Raising a lower bound with dressed operators: one C=N bond and one C–S σ bond of the molecule CSC(=N)O with its C3–N–H9 angle at 85°

The molecule C₂H₅NOS (SMILES CSC(=N)O, with its heavy atoms numbered from the left), with its C3–N–H9 angle set to 85°. Bond lengths in Å: S–C3 1.78; C3–N 1.25. We keep 6 electrons in 6 atom-centred combinations of RHF/6-31G* orbitals, and freeze the other 42. They are 1 = sp(C3→N), 2 = sp(N→C3), 3 = sp(S→C3), 4 = sp(C3→S), 5 = p(C3), 6 = p(N).

Let a_p and b_p remove an up and a down electron from orbital p, and E_pq = a_p†a_q + b_p†b_q. Then H = Σ h_pq E_pq + ½ Σ (pq|rs) (E_pq E_rs − δ_qr E_ps) is defined by these rounded integrals, with h_pq = h_qp and (pq|rs) = (qp|rs) = (rs|pq). Any others are set to zero. That can drop small repulsion integrals. With that and the rounding, this H is only a model of the active space. Energies are in millihartree.
h11 = −3002, h22 = −3073, h33 = −2004, h44 = −2897, h55 = −2624, h66 = −2581, h12 = −750, h13 = −63, h14 = −106, h23 = −65, h24 = 32, h34 = −421, h56 = −185
(11|11) = 844, (11|22) = 600, (11|33) = 316, (11|44) = 618, (11|55) = 633, (11|66) = 450, (22|22) = 995, (22|33) = 245, (22|44) = 399, (22|55) = 432, (22|66) = 716, (33|33) = 581, (33|44) = 435, (33|55) = 328, (33|66) = 222, (44|44) = 802, (44|55) = 594, (44|66) = 327, (55|55) = 613, (55|66) = 359, (66|66) = 690
(12|12) = 20, (13|13) = 5, (14|14) = 46, (15|15) = 83, (16|16) = 6, (24|24) = 10, (25|25) = 3, (26|26) = 78, (34|34) = 19, (35|35) = 2, (45|45) = 63, (46|46) = 2, (56|56) = 8
(11|12) = 41, (11|13) = 31, (11|14) = −2, (11|24) = −6, (11|34) = −4, (11|56) = 9, (22|12) = 21, (22|13) = 21, (22|14) = 4, (22|23) = −5, (22|24) = −54, (22|34) = −4, (22|56) = 8, (33|13) = −19, (33|14) = 4, (33|23) = 2, (33|24) = 15, (33|34) = 36, (33|56) = −7, (44|12) = −2, (44|13) = 5, (44|14) = 2, (44|23) = 2, (44|24) = 34, (44|34) = 33, (44|56) = −12, (55|12) = 13, (55|13) = 17, (55|14) = 2, (55|24) = 11, (55|34) = 7, (55|56) = −3, (66|13) = 12, (66|14) = 10, (66|23) = −3, (66|24) = −34, (66|34) = −2
(12|13) = 3, (12|24) = −4, (12|56) = 8, (13|14) = −5, (13|24) = −2, (13|34) = −4, (14|24) = −6, (14|34) = 3, (14|56) = 3, (15|16) = 13, (15|25) = 7, (15|26) = 25, (15|35) = 4, (15|36) = 2, (15|45) = 38, (15|46) = −4, (16|25) = 4, (16|26) = 7, (16|45) = 4, (24|34) = 3, (24|56) = −3, (25|26) = 8, (25|45) = 4, (26|35) = 2, (26|36) = −2, (26|45) = 6, (26|46) = −5, (36|45) = 2, (45|46) = −6

E₀ is the lowest energy of this finite-basis H for 6 electrons with total spin 0. ⟨H⟩ is linear in the moments γ_pq = ⟨E_pq⟩ and Γ(pq|rs) = ⟨E_pq E_rs⟩ − δ_qr γ_ps, the spin-free one- and two-electron reduced density matrices (RDMs). As H is real, we can take the state to be real, with γ_pq = γ_qp and Γ(pq|rs) = Γ(rs|pq) = Γ(qp|sr). Minimizing ⟨H⟩ over all values of the moments that meet a chosen set of necessary conditions is a semidefinite program, and gives a lower bound (the variational 2-RDM method, or bootstrap).

Our operators are the excitations E_pq, the triplet excitations M_pq = √6 b_p†a_q, the singlet pairs S_pq = b_q a_p + b_p a_q, the triplet pairs T_pq = √6 a_q a_p, the hole pairs S† and T†, and c_p = √2 a_p and c†. The square roots only clear fractions. Averaging a state over all directions of its spin leaves γ and Γ unchanged, so we always do so, for trial states too. Then γ and Γ determine the averages of our operators' products. Normal ordering gives
⟨M_pq†M_rs⟩ = 3δ_pr γ_qs − Γ(qp|rs) − 2Γ(qs|rp)
⟨S_pq†S_rs⟩ = Γ(pr|qs) + Γ(ps|qr)
⟨T_pq†T_rs⟩ = Γ(pr|qs) − Γ(ps|qr)

The N-representability conditions that we impose are:
- Sum rules, two for the number of electrons and one for the total spin: Σ γ_pp = 6, Σ_r Γ(pq|rr) = 5γ_pq and Σ_r Γ(pr|rq) = −γ_pq.
- Box bounds: 0 ≤ γ_pp ≤ 2, 0 ≤ Γ(pp|qq) ≤ 4, and any other γ is within ±1 and Γ within ±2.
- ⟨A†A⟩ ≥ 0 for each single operator A above.
- The square O†O has ⟨O†O⟩ ≥ 0 for every real combination O of the operators in a chosen basis, so that their moment matrix ⟨A†B⟩ is positive semidefinite. It has a block for each type of operator, and the constant 1 counts as type E. Complete blocks give the P (S, T), Q (S†, T†) and G (E, M) conditions.

This H is small enough to diagonalize, so we do that first. To make a trial state, we take the main kets of the exact lowest state, and optimize and round their amplitudes. This trial state, which we don't normalize, gives an upper bound. In its kets, pq creates the singlet pair a_p†b_q† + a_q†b_p†, and pp creates a_p†b_p†.
ψ = 50|12 34 56⟩ + 49|22 34 56⟩ + 46|12 34 66⟩ + 45|11 34 66⟩ + 45|12 44 66⟩ + 45|22 44 56⟩ + 43|12 44 56⟩ + 41|11 44 66⟩ + 40|12 33 56⟩ + 39|22 34 66⟩ + 39|22 44 66⟩ + 38|11 34 56⟩ + 37|22 33 56⟩ + 35|11 33 66⟩ + 35|12 33 66⟩ + 31|11 33 56⟩ + 31|11 44 56⟩ + 31|22 34 55⟩ + 28|22 33 66⟩ + 26|22 33 55⟩ + 26|22 44 55⟩ + 25|12 34 55⟩ + 22|12 33 55⟩ + 20|12 44 55⟩ + 16|11 34 55⟩ + 15|11 33 55⟩ + 12|11 44 55⟩ + 3|12 36 45⟩ + 3|15 26 33⟩ + 3|15 26 34⟩ + 3|15 26 44⟩ + 3|22 36 45⟩ − 2|11 22 33⟩ − 2|11 22 34⟩ − 2|11 22 44⟩ + 2|11 36 45⟩ − 2|14 22 66⟩ − |11 23 56⟩ − |12 55 66⟩ − |13 22 66⟩ − |14 33 56⟩ − |34 55 66⟩
Its energy is U ≈ −11856.902, and its correlation energy, counted from the determinant of its most occupied natural orbitals, is 61. The orbitals hold 0.92, 1.08, 0.95, 1.05, 0.79 and 1.21 electrons. By the gap we mean U minus the lower bound, and by a gain or loss a rise or fall of the lower bound. We also solve with complete blocks beforehand, and use that bound and E₀ to judge our progress and decide when to stop.

We start with these operators in the basis:
Complete blocks: E, S†, T†
The bound is then −11872.58.

The solver's cost grows with the size of the moment matrix, so here we add dressed operators: fixed combinations of up to 4 terms, each of which takes only one row. To find candidates, we take the matrix that each block would have if it were complete, as 1 − θ times its value at the minimizer plus θ times its value in ψ. We search it for small submatrices with a negative eigenvalue, and round the lowest eigenvectors of the most promising. There are three ways to use each: imposing only its own square, adding it to the basis as one operator, so that it can mix with the others in its block, and adding each of its terms separately. Each way includes the one before. At each step we try each candidate as one operator, and keep the one that gains most. Afterwards we compare the three ways for the winner and a random sample of the others. Choices are made before rounding, and ties or very near ties are broken arbitrarily. Gains, losses and computed bounds follow from the rounded gaps, so a very small gain or loss shows as zero. Moments, matrix entries, weights and other diagnostics are each rounded from unrounded values, so they can disagree in the last digits, or show as zero when small. Numbers are computed in floating point unless they are called proved. Proved bounds are rounded outwards, and the windows between them come from the printed numbers, as do percentages. By the minimizer we mean the optimal moments, taken near their analytic centre if they aren't unique.

The dual solution is a certificate: it writes ⟨H⟩ as the bound plus nonnegative terms, such as weighted squares. A term's slack is its value in ψ, so the slacks add up to the gap and show where the bound, or ψ, falls short. In a tight certificate, an operator's square can therefore have a large weight only if the operator nearly annihilates ψ. A certificate's split into squares isn't unique, so squares that we quote in different places can come from different splits. If a square averages to −v at the minimizer, forcing it up to zero should raise the bound by about kv²/2, where k is its stiffness. A new operator often gains more than that, since it allows other squares too. One extra solve gives the stiffness of every square: 1/k = gᵀ(∇²Φ)⁻¹g, where g is the gradient of that average with respect to the independent moments, and Φ = −μ Σ log det is the interior-point solver's barrier, summed over the blocks and scalar inequalities, at the central path's point with μ = gap/200.

Step 1. The gap is 15.68. We try 10 candidates, and show 5.
Terms with most slack, taking at most one from each block: the square of E51 + 0.86 E15 + 0.82 E61 + 0.78 E54 + … with weight 34 has 2.1; the square of S12† + 0.78 S34† + 0.68 S22† + 0.57 S11† + … with weight 62 has 1.9; the square of T25† − 0.96 T16† + 0.4 T15† − 0.34 T26† + … with weight 32 has 0.6.
The off-diagonal moments that lower the minimizer's energy most, relative to ψ, are Γ(45|54) = −0.48 (−0.44 in ψ; coefficient 63 in ⟨H⟩, counting every term with this moment), Γ(26|62) = −0.674 (−0.654 in ψ; coefficient 78 in ⟨H⟩), Γ(15|51) = −0.387 (−0.368 in ψ; coefficient 83 in ⟨H⟩) and Γ(15|15) = −0.024 (−0.007 in ψ; coefficient 83 in ⟨H⟩).
The minimizer has Γ(16|61) = −0.526 (−0.550 in ψ; coefficient 6 in ⟨H⟩) and Γ(11|66) = 1.159 (1.170 in ψ). For A = T16, B = T26 and C = T25,
⟨A†A⟩ = Γ(11|66) − Γ(16|61) = 1.685
⟨A†B⟩ = Γ(12|66) − Γ(16|62) = 1.779, ⟨B†B⟩ = Γ(22|66) − Γ(26|62) = 1.921
⟨A†C⟩ = Γ(12|65) − Γ(15|62) = 1.471, ⟨B†C⟩ = Γ(22|56) − Γ(25|62) = 1.487, ⟨C†C⟩ = Γ(22|55) − Γ(25|52) = 1.324
So O = A − 0.51B − 0.5C has ⟨O†O⟩ = −0.012, against 0.011 in ψ.
θ | O | ⟨O†O⟩ | in ψ | k | kv²/2 | gain from its square | as one operator | as separate terms
0.7 | M34 + 0.9 M44 + 0.9 M65 + 0.45 M55 | −0.14 | 0.015 | 160 | 1.6 | 1.55 | 1.55 | 2.11
0 | M43 + 0.7 M33 − 0.2 M65 | −0.049 | 0.035 | 860 | 1.0 | 1.05 | 1.05 | 1.80
0 | M43 + 0.7 M33 | −0.022 | 0.024 | 1100 | 0.27 | 0.29 | 0.29 | 0.52
0 | T16 − 0.9 T25 − 0.5 T26 + 0.4 T15 | −0.029 | 0.015 | 1000 | 0.42 | 0.45 | 0.45 | 0.49
0 | T16 − 0.51 T26 − 0.5 T25 | −0.012 | 0.011 | 3600 | 0.26 | 0.24 | 0.24 | 0.30
We keep M34 + 0.9 M44 + 0.9 M65 + 0.45 M55. The operator M55 + 1.2 M65 puts an electron into the bonding combination of p(C3) and p(N), φ5 + 1.2φ6 (where φ_p is orbital p), which already holds 1.95 electrons. So its square averages to only 0.25 in ψ, against 1.8 for M55 alone.

Step 2. The gap is 14.13. We try 10 candidates, and show 5.
Slack in each block or other part of the certificate, leaving out any that rounds to zero: single operators 0.4, E 7.5, M 0.3, S† 5.1, T† 0.8.
The minimizer has Γ(13|42) = −0.498 (−0.472 in ψ; coefficient −4 in ⟨H⟩) and Γ(33|44) = 0.604 (0.577 in ψ). For A = M43, B = M33, C = M21 and D = M11,
⟨A†A⟩ = 3γ33 − 2Γ(33|44) − Γ(34|43) = 1.037
⟨A†B⟩ = −3Γ(33|34) = −1.386, ⟨B†B⟩ = 3γ33 − 3Γ(33|33) = 1.806
⟨A†C⟩ = −Γ(12|43) − 2Γ(13|42) = 0.046, ⟨B†C⟩ = −Γ(12|33) − 2Γ(13|32) = −0.003, ⟨C†C⟩ = 3γ11 − 2Γ(11|22) − Γ(12|21) = 1.05
⟨A†D⟩ = −Γ(11|34) − 2Γ(13|41) = −0.004, ⟨B†D⟩ = −Γ(11|33) − 2Γ(13|31) = −0.043, ⟨C†D⟩ = −3Γ(11|12) = −1.336, ⟨D†D⟩ = 3γ11 − 3Γ(11|11) = 1.70
So O = A + 0.7B − 0.5C − 0.34D has ⟨O†O⟩ = −0.034, against 0.040 in ψ.
θ | O | ⟨O†O⟩ | in ψ | k | kv²/2 | gain from its square | as one operator | as separate terms
0 | M43 + 0.8 M33 | −0.025 | 0.0073 | 1000 | 0.31 | 0.31 | 0.40 | 0.64
0.7 | M43 + 0.8 M33 + 0.04 M56 | −0.030 | 0.0055 | 1100 | 0.50 | 0.49 | 0.63 | 0.87
0 | M43 + 0.7 M33 − 0.5 M21 − 0.34 M11 | −0.034 | 0.040 | 600 | 0.35 | 0.35 | 1.14 | 1.58
0 | S33 + S55 − 0.7 S34 − 0.5 S56 | −0.12 | 0.023 | 50 | 0.36 | 0.41 | 0.41 | 0.51
0.7 | S33 + 0.9 S55 − 0.8 S34 − 0.5 S56 | −0.11 | 0.009 | 56 | 0.34 | 0.40 | 0.40 | 0.51
We keep M43 + 0.7 M33 − 0.5 M21 − 0.34 M11. The operator M11 + 1.1 M21 puts an electron into the bonding combination of sp(C3→N) and sp(N→C3), φ1 + 1.1φ2, which already holds 1.99 electrons. So its square averages to only 0.042 in ψ, against 1.6 for M11 alone.

Step 3. The gap is 12.99. We try 10 candidates, and show 6.
The minimizer has Γ(12|12) = 0.408 (0.435 in ψ; coefficient 20 in ⟨H⟩) and Γ(11|22) = 0.567 (0.546 in ψ). For A = M22, B = M12 and C = M21,
⟨A†A⟩ = 3γ22 − 3Γ(22|22) = 1.693
⟨A†B⟩ = −3Γ(12|22) = −1.616, ⟨B†B⟩ = 3γ22 − 2Γ(11|22) − Γ(12|21) = 1.545
⟨A†C⟩ = 3γ12 − 3Γ(12|22) = 1.328, ⟨B†C⟩ = −3Γ(12|12) = −1.225, ⟨C†C⟩ = 3γ11 − 2Γ(11|22) − Γ(12|21) = 1.054
So O = A + 0.6B − 0.6C has ⟨O†O⟩ = −0.022, against 0.018 in ψ.
θ | O | ⟨O†O⟩ | in ψ | k | kv²/2 | gain from its square | as one operator | as separate terms
0.7 | M22 − 0.6 M21 + 0.53 M12 − 0.1 M65 | −0.029 | 0.0041 | 3700 | 1.6 | 1.74 | 1.88 | 2.01
0 | M22 + 0.6 M12 − 0.6 M21 − 0.1 M65 | −0.031 | 0.015 | 1900 | 0.91 | 1.06 | 1.25 | 2.01
0 | M22 + 0.6 M12 − 0.6 M21 | −0.022 | 0.018 | 1700 | 0.41 | 0.49 | 0.82 | 1.18
0 | S55 + 0.9 S33 − 0.7 S34 − 0.5 S56 | −0.10 | 0.012 | 73 | 0.37 | 0.44 | 0.44 | 0.48
0 | T16 − 0.9 T25 − 0.5 T26 + 0.35 T15 | −0.019 | 0.017 | 1000 | 0.18 | 0.21 | 0.21 | 0.31
0 | T16 − 0.53 T26 − 0.5 T25 | −0.010 | 0.0091 | 3500 | 0.18 | 0.22 | 0.22 | 0.23
We keep M22 − 0.6 M21 + 0.53 M12 − 0.1 M65. The operator M12 + 1.1 M22 puts an electron into the bonding combination of sp(C3→N) and sp(N→C3), φ1 + 1.1φ2, which already holds 1.99 electrons. So its square averages to only 0.051 in ψ, against 1.6 for M12 alone.

Step 4. The gap is 11.11. We try 10 candidates, and show 5.
Terms with most slack: the square of E51 + 0.93 E15 + 0.87 E61 + 0.76 E25 + … with weight 36 has 1.8; the square of S34† + 0.76 S44† + 0.72 S12† + 0.65 S66† + … with weight 35 has 1.5.
The minimizer has Γ(45|45) = −0.024 (−0.002 in ψ; coefficient 63 in ⟨H⟩) and Γ(45|46) = 0.023 (0.002 in ψ; coefficient −12 in ⟨H⟩). For A = S55, B = S44, C = S34 and D = S56,
⟨A†A⟩ = 2Γ(55|55) = 0.349
⟨A†B⟩ = 2Γ(45|45) = −0.048, ⟨B†B⟩ = 2Γ(44|44) = 0.920
⟨A†C⟩ = 2Γ(35|45) = −0.006, ⟨B†C⟩ = 2Γ(34|44) = 1.050, ⟨C†C⟩ = Γ(33|44) + Γ(34|43) = 1.19
⟨A†D⟩ = 2Γ(55|56) = 0.659, ⟨B†D⟩ = 2Γ(45|46) = 0.045, ⟨C†D⟩ = Γ(35|46) + Γ(36|45) = 0.02, ⟨D†D⟩ = Γ(55|66) + Γ(56|65) = 1.23
So O = A + 0.9B − 0.7C − 0.5D has ⟨O†O⟩ = −0.10, against 0.027 in ψ.
θ | O | ⟨O†O⟩ | in ψ | k | kv²/2 | gain from its square | as one operator | as separate terms
0 | M33 + 0.8 M43 + 0.4 M44 | −0.018 | 0.011 | 2000 | 0.32 | 0.33 | 0.37 | 0.50
0 | M44 + 0.7 M34 + 0.4 M33 | −0.017 | 0.011 | 1800 | 0.26 | 0.36 | 0.45 | 0.64
0 | S55 + 0.9 S33 − 0.7 S34 − 0.5 S56 | −0.11 | 0.012 | 83 | 0.50 | 0.53 | 0.53 | 0.59
0.7 | S33 + S55 − 0.8 S34 − 0.5 S56 | −0.12 | 0.012 | 67 | 0.48 | 0.51 | 0.51 | 0.59
0 | S55 + 0.9 S44 − 0.7 S34 − 0.5 S56 | −0.10 | 0.027 | 99 | 0.50 | 0.52 | 0.52 | 0.64
We keep S55 + 0.9 S33 − 0.7 S34 − 0.5 S56. The operator S56 − 1.2 S55 takes an electron from the antibonding combination of p(N) and p(C3), φ6 − 1.2φ5, which holds only 0.05 electrons. So its square averages to only 0.16 in ψ, against 1.2 for S56 alone.

Step 5. The gap is 10.58. We try 7 candidates, and show 4.
Slack by part: single operators 0.2, E 6.4, M 0.7, S 0.1, S† 2.4, T† 0.8.
Off the diagonal, the energy is lowered most by Γ(15|15) = −0.037 (−0.007 in ψ; coefficient 83 in ⟨H⟩), Γ(26|26) = −0.035 (−0.009 in ψ; coefficient 78 in ⟨H⟩) and Γ(15|54) = −0.022 (0.000 in ψ; coefficient 76 in ⟨H⟩).
The minimizer has Γ(12|65) = 1.021 (1.010 in ψ; coefficient 16 in ⟨H⟩) and Γ(16|61) = −0.539 (−0.550 in ψ; coefficient 6 in ⟨H⟩). For A = T16, B = T26 and C = T25,
⟨A†A⟩ = Γ(11|66) − Γ(16|61) = 1.7057
⟨A†B⟩ = Γ(12|66) − Γ(16|62) = 1.7765, ⟨B†B⟩ = Γ(22|66) − Γ(26|62) = 1.896
⟨A†C⟩ = Γ(12|65) − Γ(15|62) = 1.4916, ⟨B†C⟩ = Γ(22|56) − Γ(25|62) = 1.495, ⟨C†C⟩ = Γ(22|55) − Γ(25|52) = 1.349
So O = A − 0.52B − 0.5C has ⟨O†O⟩ = −0.0061, against 0.010 in ψ.
θ | O | ⟨O†O⟩ | in ψ | k | kv²/2 | gain from its square | as one operator | as separate terms
0 | M34 + 0.9 M44 | −0.0088 | 0.011 | 1200 | 0.05 | 0.06 | 0.08 | 0.10
0 | S55 + 0.8 S11 − 0.6 S12 − 0.5 S56 | −0.078 | 0.016 | 220 | 0.67 | 0.64 | 0.82 | 1.04
0 | T16 − 0.9 T25 − 0.5 T26 + 0.4 T15 | −0.018 | 0.015 | 1000 | 0.16 | 0.16 | 0.16 | 0.17
0 | T16 − 0.52 T26 − 0.5 T25 | −0.0061 | 0.010 | 3600 | 0.07 | 0.06 | 0.06 | 0.09
We keep S55 + 0.8 S11 − 0.6 S12 − 0.5 S56. The operator S12 − 1.1 S11 takes an electron from the antibonding combination of sp(N→C3) and sp(C3→N), φ2 − 1.1φ1, which holds only 0.014 electrons. So its square averages to only 0.025 in ψ, against 1.1 for S12 alone.

Step 6. The gap is 9.76. We try 8 candidates, and show 5.
The minimizer has Γ(12|65) = 1.019 (1.010 in ψ; coefficient 16 in ⟨H⟩) and Γ(16|61) = −0.535 (−0.550 in ψ; coefficient 6 in ⟨H⟩). For A = T16, B = T25, C = T26 and D = T15,
⟨A†A⟩ = Γ(11|66) − Γ(16|61) = 1.7066
⟨A†B⟩ = Γ(12|65) − Γ(15|62) = 1.4839, ⟨B†B⟩ = Γ(22|55) − Γ(25|52) = 1.340
⟨A†C⟩ = Γ(12|66) − Γ(16|62) = 1.7787, ⟨B†C⟩ = Γ(22|56) − Γ(25|62) = 1.4917, ⟨C†C⟩ = Γ(22|66) − Γ(26|62) = 1.901
⟨A†D⟩ = Γ(11|56) − Γ(15|61) = 1.256, ⟨B†D⟩ = Γ(12|55) − Γ(15|52) = 1.168, ⟨C†D⟩ = Γ(12|56) − Γ(16|52) = 1.256, ⟨D†D⟩ = Γ(11|55) − Γ(15|51) = 1.044
So O = A − 0.9B − 0.5C + 0.4D has ⟨O†O⟩ = −0.011, against 0.015 in ψ.
θ | O | ⟨O†O⟩ | in ψ | k | kv²/2 | gain from its square | as one operator | as separate terms
0 | M43 + 0.8 M33 + 0.4 M56 − 0.36 M55 | −0.022 | 0.011 | 370 | 0.09 | 0.09 | 0.26 | 0.63
0.7 | M44 + 0.62 M34 − 0.56 M43 − 0.04 M56 | −0.017 | 0.0034 | 2000 | 0.29 | 0.35 | 0.37 | 0.59
0 | M43 + 0.8 M33 + 0.05 M56 | −0.011 | 0.0060 | 2600 | 0.16 | 0.17 | 0.29 | 0.44
0.7 | S34 − 0.7 S33 − 0.5 S44 | −0.0084 | 0.00050 | 1200 | 0.04 | 0.05 | 0.59 | 0.70
0 | T16 − 0.9 T25 − 0.5 T26 + 0.4 T15 | −0.011 | 0.015 | 930 | 0.06 | 0.06 | 0.06 | 0.07
We keep S34 − 0.7 S33 − 0.5 S44. To see why S44 and S34 go together, note that S44|12 44 56⟩ = S34|12 34 56⟩. These kets have amplitudes 43 and 50 in ψ, so they cancel in S44 − 0.86 S34. Its square averages to 0.006 in ψ, against 1.0 for S44 alone.

Step 7. The gap is 9.17. We try 8 candidates, and show 5.
The minimizer has Γ(16|61) = −0.536 (−0.550 in ψ; coefficient 6 in ⟨H⟩) and Γ(12|65) = 1.019 (1.010 in ψ; coefficient 16 in ⟨H⟩). For A = T16, B = T26 and C = T25,
⟨A†A⟩ = Γ(11|66) − Γ(16|61) = 1.7069
⟨A†B⟩ = Γ(12|66) − Γ(16|62) = 1.7807, ⟨B†B⟩ = Γ(22|66) − Γ(26|62) = 1.903
⟨A†C⟩ = Γ(12|65) − Γ(15|62) = 1.4834, ⟨B†C⟩ = Γ(22|56) − Γ(25|62) = 1.491, ⟨C†C⟩ = Γ(22|55) − Γ(25|52) = 1.339
So O = A − 0.53B − 0.5C has ⟨O†O⟩ = −0.0045, against 0.0091 in ψ.
θ | O | ⟨O†O⟩ | in ψ | k | kv²/2 | gain from its square | as one operator | as separate terms
0 | M33 + M44 − 0.8 M11 − 0.8 M22 | −0.043 | 0.016 | 300 | 0.28 | 0.32 | 0.40 | 0.53
0 | M33 + M44 | −0.010 | 0.0087 | 1200 | 0.06 | 0.17 | 0.21 | 0.22
0 | S55 − 0.9 S13 + 0.9 S23 − 0.5 S56 | −0.011 | 0.022 | 110 | 0.01 | 0.01 | 0.03 | 0.06
0 | T16 − 0.9 T25 − 0.5 T26 + 0.4 T15 | −0.014 | 0.015 | 840 | 0.08 | 0.08 | 0.08 | 0.08
0 | T16 − 0.53 T26 − 0.5 T25 | −0.0045 | 0.0091 | 3000 | 0.03 | 0.03 | 0.03 | 0.04
We keep M33 + M44 − 0.8 M11 − 0.8 M22. The sum M11 + M22 is √6 times the spin-lowering operator of sp(C3→N) and sp(N→C3) together, whose spins largely cancel: its square averages to 0.010 in ψ, against 1.6 for M22 alone.

Step 8. The gap is 8.77. We try 7 candidates, and show 5.
The minimizer has Γ(34|43) = 0.593 (0.575 in ψ; coefficient 19 in ⟨H⟩) and Γ(33|44) = 0.593 (0.577 in ψ). For A = M33 and B = M44,
⟨A†A⟩ = 3γ33 − 3Γ(33|33) = 1.7790
⟨A†B⟩ = −Γ(33|44) − 2Γ(34|43) = −1.7801, ⟨B†B⟩ = 3γ44 − 3Γ(44|44) = 1.7767
So O = A + B has ⟨O†O⟩ = −0.0045, against 0.0087 in ψ.
θ | O | ⟨O†O⟩ | in ψ | k | kv²/2 | gain from its square | as one operator | as separate terms
0 | M33 + M44 | −0.0045 | 0.0087 | 2400 | 0.02 | 0.03 | 0.10 | 0.12
0 | S16 − S26 + 0.9 S45 − 0.8 S35 | −0.061 | 0.018 | 82 | 0.15 | 0.11 | 0.11 | 0.13
0.7 | S16 − S26 + 0.8 S45 − 0.76 S35 | −0.057 | 0.016 | 98 | 0.16 | 0.12 | 0.12 | 0.13
0 | S11 − 0.8 S12 + 0.8 S66 − 0.7 S56 | −0.017 | 0.037 | 210 | 0.03 | 0.04 | 0.16 | 0.23
0 | T16 − 0.9 T25 − 0.5 T26 + 0.4 T15 | −0.0060 | 0.015 | 1100 | 0.02 | 0.03 | 0.03 | 0.04
We keep S11 − 0.8 S12 + 0.8 S66 − 0.7 S56. Note that S66|12 34 66⟩ = S56|12 34 56⟩. These kets have amplitudes 46 and 50 in ψ, so they cancel in S66 − 0.92 S56. Its square averages to 0.029 in ψ, against 1.2 for S66 alone.

Step 9. The gap is 8.61. We try 7 candidates, and show 4.
The minimizer has Γ(12|65) = 1.018 (1.010 in ψ; coefficient 16 in ⟨H⟩) and Γ(16|61) = −0.539 (−0.550 in ψ; coefficient 6 in ⟨H⟩). For A = T16, B = T25, C = T26 and D = T15,
⟨A†A⟩ = Γ(11|66) − Γ(16|61) = 1.7101
⟨A†B⟩ = Γ(12|65) − Γ(15|62) = 1.4809, ⟨B†B⟩ = Γ(22|55) − Γ(25|52) = 1.3325
⟨A†C⟩ = Γ(12|66) − Γ(16|62) = 1.7809, ⟨B†C⟩ = Γ(22|56) − Γ(25|62) = 1.4926, ⟨C†C⟩ = Γ(22|66) − Γ(26|62) = 1.907
⟨A†D⟩ = Γ(11|56) − Γ(15|61) = 1.2592, ⟨B†D⟩ = Γ(12|55) − Γ(15|52) = 1.1636, ⟨C†D⟩ = Γ(12|56) − Γ(16|52) = 1.262, ⟨D†D⟩ = Γ(11|55) − Γ(15|51) = 1.046
So O = A − 0.96B − 0.45C + 0.4D has ⟨O†O⟩ = −0.0055, against 0.015 in ψ.
θ | O | ⟨O†O⟩ | in ψ | k | kv²/2 | gain from its square | as one operator | as separate terms
0 | M43 + 0.8 M33 + 0.53 M56 − 0.47 M55 | −0.020 | 0.017 | 260 | 0.05 | 0.06 | 0.32 | 0.57
0 | M43 + 0.77 M33 + 0.06 M56 | −0.0052 | 0.0084 | 4500 | 0.06 | 0.08 | 0.18 | 0.30
0 | S15 − 0.8 S25 − 0.8 S36 + 0.7 S46 | −0.038 | 0.014 | 130 | 0.09 | 0.07 | 0.07 | 0.07
0 | T16 − 0.96 T25 − 0.45 T26 + 0.4 T15 | −0.0055 | 0.015 | 1100 | 0.02 | 0.02 | 0.02 | 0.02
We keep M43 + 0.8 M33 + 0.53 M56 − 0.47 M55. Note that M56|12 34 66⟩ = M55|12 34 56⟩. These kets have amplitudes 46 and 50 in ψ, so they cancel in M56 − 0.92 M55. Its square averages to 0.053 in ψ, against 1.8 for M56 alone.

Step 10. The gap is 8.29. We try 6 candidates, and show 5.
The minimizer has Γ(14|65) = −0.031 (−0.006 in ψ; coefficient 6 in ⟨H⟩) and Γ(13|65) = 0.015 (−0.003 in ψ; coefficient 0 in ⟨H⟩). For A = M51, B = M52, C = M63 and D = M64,
⟨A†A⟩ = 3γ11 − 2Γ(11|55) − Γ(15|51) = 1.803
⟨A†B⟩ = 3γ12 − 2Γ(12|55) − Γ(15|52) = 1.792, ⟨B†B⟩ = 3γ22 − 2Γ(22|55) − Γ(25|52) = 1.813
⟨A†C⟩ = −2Γ(13|65) − Γ(15|63) = −0.045, ⟨B†C⟩ = −2Γ(23|65) − Γ(25|63) = −0.021, ⟨C†C⟩ = 3γ33 − 2Γ(33|66) − Γ(36|63) = 1.200
⟨A†D⟩ = −2Γ(14|65) − Γ(15|64) = 0.056, ⟨B†D⟩ = −2Γ(24|65) − Γ(25|64) = 0.000, ⟨C†D⟩ = 3γ34 − 2Γ(34|66) − Γ(36|64) = 1.167, ⟨D†D⟩ = 3γ44 − 2Γ(44|66) − Γ(46|64) = 1.179
So O = A − B + 0.9C − 0.9D has ⟨O†O⟩ = −0.076, against 0.063 in ψ.
θ | O | ⟨O†O⟩ | in ψ | k | kv²/2 | gain from its square | as one operator | as separate terms
0 | M51 − M52 + 0.9 M63 − 0.9 M64 | −0.076 | 0.063 | 21 | 0.06 | 0.04 | 0.04 | 0.04
0 | M61 + 0.8 M53 − 0.8 M62 − 0.7 M54 | −0.045 | 0.049 | 36 | 0.04 | 0.02 | 0.02 | 0.03
0 | S16 − S26 − 0.9 S35 + 0.9 S45 | −0.051 | 0.020 | 78 | 0.10 | 0.06 | 0.06 | 0.08
0.7 | S16 − S26 + 0.8 S45 − 0.77 S35 | −0.046 | 0.016 | 100 | 0.11 | 0.07 | 0.07 | 0.08
0 | S12 − 0.6 S11 − 0.54 S22 − 0.1 S55 | −0.0043 | 0.0025 | 2700 | 0.02 | 0.02 | 0.18 | 0.36
We keep S12 − 0.6 S11 − 0.54 S22 − 0.1 S55. Note that S22|22 34 56⟩ = S12|12 34 56⟩. These kets have amplitudes 49 and 50 in ψ, so they cancel in S22 − 0.98 S12. Its square averages to 0.016 in ψ, against 1.1 for S22 alone.

With 10 dressed operators, the bound is −11865.01 and the gap is 8.11. We stop here to keep the program small. The operators' squares alone would leave a gap of 10.85, and their separate terms (20 operators) would leave 6.90.
For comparison, a greedy search with up to 10 plain operators, which also adds many operators at once and prunes them, picks these, with the gap after each: M11, M12, M21, M33, M34, M44, M55 and M65 → 10.53; M56 → 9.78; M22 → 9.32.

Completing every block, which gives all of P, Q and G, would leave a gap of 6.14. Adding the T1 and T2 conditions as well, ⟨O†O + OO†⟩ ≥ 0 for every cubic O, would leave 1.757.

The sum-of-squares certificate for the conditions that we chose, rounded to rational numbers and verified in exact arithmetic, proves E₀ ≥ −11865.02. These are some of its main squares:
weight | operator | slack
724 | E22 + 0.43 E66 − 0.41 E21 − 1.69 + … | 0.7
359 | E33 + 0.38 E43 − 0.35 E34 − 1.3 + … | 0.3
125 | E11 + 0.52 E21 − 0.39 E12 − 1.01 + … | 0.4
123 | E51 − 0.49 E52 + 0.37 E62 − 0.31 E26 + … | 0.4
80 | S34† + 0.62 S44† + 0.6 S33† + 0.12 S22† + … | 0.4
67 | S12† + 0.58 S22† + 0.56 S11† + 0.24 S56† + … | 0.1

With the trial state, we have proved −11865.02 ≤ E₀ ≤ −11856.90, a window of 8.12, or 13% of ψ's correlation energy. Our earlier diagonalization gave E₀ ≈ −11858.57, so the lower bound is off by 6.45 and the upper by 1.67.